Partition function of an Ising spin glass on a random cubic graph

Spins σ = ±1 on sites a to l have H = −ΣJσσ′ over 18 bonds.
J = 1: ad, af, be, cd, ce, di, fh, gi, gl, hi
J = −1: bg, bj, fk, hl, kl
J = 3: cj
J = −3: ak, ej
Bound ln Z at kT = 2.

Bounds are rounded outwards (lower ones down, upper ones up), and the gaps between them come from the printed numbers.

As a trial state, keep only the tree ad, af, ak, bj, cd, cj, di, ej, fh, gi, gl. Correlations multiply along it, with t₁ = tanh(1/2) = 0.4621 and t₃ = tanh(3/2) = 0.9051, so the other bonds' J⟨σσ⟩ are: be via j, t₁t₃; bg via jcdi, t₁⁴t₃; ce via j, −t₃²; fk via a, t₁t₃; hi via fad, t₁⁴; hl via fadig, −t₁⁶; kl via adig, t₁⁴t₃. Gibbs–Bogoliubov adds (2t₁t₃ − t₃² + t₁⁴ + 2t₁⁴t₃ − t₁⁶)/T to 12 ln 2 + 8 ln cosh(1/2) + 3 ln cosh(3/2), so ln Z ≥ 11.912. Retuning the tree's correlations gives 12.143, with af moving most, to 0.78.

If a random tree contains each bond with probability ρ, then H is the mean of tree models with couplings J/ρ, and convexity bounds ln Z from above. With the two trees
ak, be, bg, cj, di, ej, fh, fk, gi, hi, kl
ad, af, ak, bj, cd, ce, cj, di, gl, hl, kl
equally likely, ln Z ≤ 12 ln 2 + (13/2) ln cosh(1) + 2 ln cosh(3/2) + 2 ln cosh(1/2) + (1/2) ln cosh(3) ≤ 14.244. Weighting all spanning trees by Π|J| makes ρ = |J| times the effective resistance: it runs from about 0.36 on ce to about 0.79 on ak. The unrounded values give 14.240.

Any n sites can hold Σρ ≤ n − 1, and within that limit the best ρ evens out |J|/ρ. Taking the densest part each time, and then contracting it, gives ce, cj, ej, with Σ|J| = 7 for two tree bonds; then ak, with Σ|J| = 3 for one tree bond; then be, bj, with Σ|J| = 2 for one tree bond; then af, fk, with Σ|J| = 2 for one tree bond; then the rest, with Σ|J| = 10 for six tree bonds. So ln Z ≤ 12 ln 2 + 2 ln cosh(7/4) + ln cosh(3/2) + 2 ln cosh(1) + 6 ln cosh(5/6) ≤ 14.094, whatever the signs.

Splitting Z by the relative signs of some spins merges them into one, which feels the sum of their fields. Each line bounds one branch's ln Z with its own best ρ, after any constant ΣJσσ′/T among the merged spins.
e = j: field 4c; −3/2 + 11 ln 2 + ln cosh(2) + ln cosh(3/2) + ln cosh(1) + 5 ln cosh(4/5) + 2 ln cosh(1/2) ≤ 10.4329
e = −j: field 2b − 2c; 3/2 + 11 ln 2 + ln cosh(3/2) + 3 ln cosh(1) + 6 ln cosh(5/6) ≤ 13.1606
e = j = c: field d; 1/2 + 10 ln 2 + ln cosh(3/2) + ln cosh(1) + 5 ln cosh(4/5) + 2 ln cosh(1/2) ≤ 10.4147
e = j = −c: field −d; −7/2 + 10 ln 2 + ln cosh(3/2) + ln cosh(1) + 5 ln cosh(4/5) + 2 ln cosh(1/2) ≤ 6.4147
e = −j = c: field 2b + d; 1/2 + 10 ln 2 + ln cosh(3/2) + 2 ln cosh(1) + 6 ln cosh(5/6) ≤ 11.0337
e = −j = −c: field 2b − d; 5/2 + 10 ln 2 + ln cosh(3/2) + 2 ln cosh(1) + 6 ln cosh(5/6) ≤ 13.0337
e = j = c = a: field 2d + f − 3k; 1/2 + 9 ln 2 + ln cosh(3/2) + 2 ln cosh(1) + 4 ln cosh(7/8) + ln cosh(1/2) ≤ 9.950
e = j = c = −a: field −f + 3k; 1/2 + 9 ln 2 + ln cosh(3/2) + ln cosh(1) + 4 ln cosh(3/4) + 2 ln cosh(1/2) ≤ 9.301
e = j = −c = a: field f − 3k; −7/2 + 9 ln 2 + ln cosh(3/2) + ln cosh(1) + 4 ln cosh(3/4) + 2 ln cosh(1/2) ≤ 5.301
e = j = −c = −a: field −2d − f + 3k; −7/2 + 9 ln 2 + ln cosh(3/2) + 2 ln cosh(1) + 4 ln cosh(7/8) + ln cosh(1/2) ≤ 5.950
e = −j = c = a: field 2b + 2d + f − 3k; 1/2 + 9 ln 2 + ln cosh(3/2) + 7 ln cosh(1) ≤ 10.631
e = −j = c = −a: field 2b − f + 3k; 1/2 + 9 ln 2 + ln cosh(3/2) + 2 ln cosh(1) + 4 ln cosh(7/8) + ln cosh(1/2) ≤ 9.950
e = −j = −c = a: field 2b + f − 3k; 5/2 + 9 ln 2 + ln cosh(3/2) + 2 ln cosh(1) + 4 ln cosh(7/8) + ln cosh(1/2) ≤ 11.950
e = −j = −c = −a: field 2b − 2d − f + 3k; 5/2 + 9 ln 2 + ln cosh(3/2) + 7 ln cosh(1) ≤ 12.631
The table sums Z over these branches and those of further splits, giving each its own retuned tree for the lower bound. The spins are picked greedily for the upper bound, in an untimed search. Gaps are relative to ln Z − 12 ln 2, which by enumeration is 4.173.
spins merged | ln Z ≥ | ln Z ≤ | gap | time
ej | 12.114 | 13.224 | 27% | 0.1 s
ejc | 12.180 | 13.224 | 25% | 0.2 s
ejca | 12.257 | 13.228 | 23% | 0.3 s
ejcak | 12.275 | 13.204 | 22% | 0.5 s
ejcakh | 12.407 | 12.874 | 11% | 0.7 s
ejcakhg | 12.486 | 12.550 | 1.5% | 0.4 s
ejcakhgd | 12.491 | 12.492 | 0.024% | 0.2 s

Of three rings of 3 bonds, cej is frustrated; of three rings of 4 bonds, all are frustrated. Enumeration gives the levels −20 (×2), −18 (×4), −16 (×14), −14 (×52), … and ln Z = 12.491. Bethe's choice ρ = 1 gives 12.686, which the bounds already show to be too high. At other temperatures, without branching, ln Z is bounded as follows.
T | tree ≥ | exact | reweighted ≤
8 | 8.58 | 8.63 | 8.77
4 | 9.35 | 9.51 | 10.01
1 | 20.98 | 21.09 | 24.95
1/2 | 40.72 | 40.73 | 48.71